Ground state of 6 logarithmic charges on the interval (0, 1) beside 2 fixed charges

6 classical unit charges move on the interval (0, 1), with the pair energy −ln|x − x′|. Each also has the energy U(x) = −ln|x| − 3 ln|x − 1|, from a charge 1 fixed at 0 and a charge 3 fixed at 1. Find the lowest energy E₀, and how close small clusters come to it from below.

Bounds are rounded outwards (lower ones down, upper ones up). Gaps come from the printed bounds.

With the order fixed, every term is convex, so the energy lies above its tangent plane and a stationary point is that sector's minimum. Following Stieltjes, let y = Π(x − x_i). The force on x_i from the other mobile charges is y″/(2y′), and must equal U′ = −1/x − 3/(x − 1). So (x² − x)y″ + (8x − 2)y′ vanishes at all 6 zeros of y, and is a multiple of y. The leading power fixes the factor as 78.

The operator acts as x ↦ 8x − 2, x² ↦ 18x² − 6x, x³ ↦ 30x³ − 12x², x⁴ ↦ 44x⁴ − 20x³, x⁵ ↦ 60x⁵ − 30x⁴, x⁶ ↦ 78x⁶ − 42x⁵. Matching powers from the top, each coefficient is the one before times −7/3, −15/17, −5/12, −1/5, −3/35, −1/39, so y is proportional to the shifted Jacobi polynomial 2652x⁶ − 6188x⁵ + 5460x⁴ − 2275x³ + 455x² − 39x + 1, with zeros at 0.043, 0.14, 0.28, 0.448, 0.626, 0.797.

The energy needs only symmetric functions. The discriminant Π(x_i − x_j)² is 2⁻¹⁴·3⁻⁷·5⁵·11⁵·13⁻⁵·17⁻⁹, while |y(0)| = 2⁻²·3⁻¹·13⁻¹·17⁻¹ and |y(1)| = 2⁻¹·11·13⁻¹·17⁻¹. So
E₀ = 12 ln 2 + 4.5 ln 3 − 2.5 ln 5 − 5.5 ln 11 + 6.5 ln 13 + 8.5 ln 17,
which lies between 36.803986 and 36.803987.

Cluster bounds, for comparison. Averaging over all subsets of m charges, E is 30/(m(m − 1)) times the mean energy of a subset in the weaker field tU, with t = (m − 1)/5. The same equation gives a subset's minimum. The last column is the gap per pair, relative to the unit coupling.
m | t | polynomial | best positions | minimum | factor | lower bound | gap
2 | 1/5 | 117x² − 91x + 7 | 0.087, 0.691 | 1.82573 | 15 | 27.385 | 63%
3 | 2/5 | 2418x³ − 2821x² + 819x − 42 | 0.065, 0.36, 0.741 | 6.43651 | 5 | 32.182 | 31%
4 | 3/5 | 819x⁴ − 1274x³ + 624x² − 104x + 4 | 0.054, 0.236, 0.498, 0.768 | 13.78146 | 5/2 | 34.453 | 16%
5 | 4/5 | 710334x⁵ − 1381205x⁴ + 948290x³ − 275310x² + 31395x − 966 | 0.048, 0.175, 0.361, 0.576, 0.785 | 23.89619 | 3/2 | 35.844 | 6.4%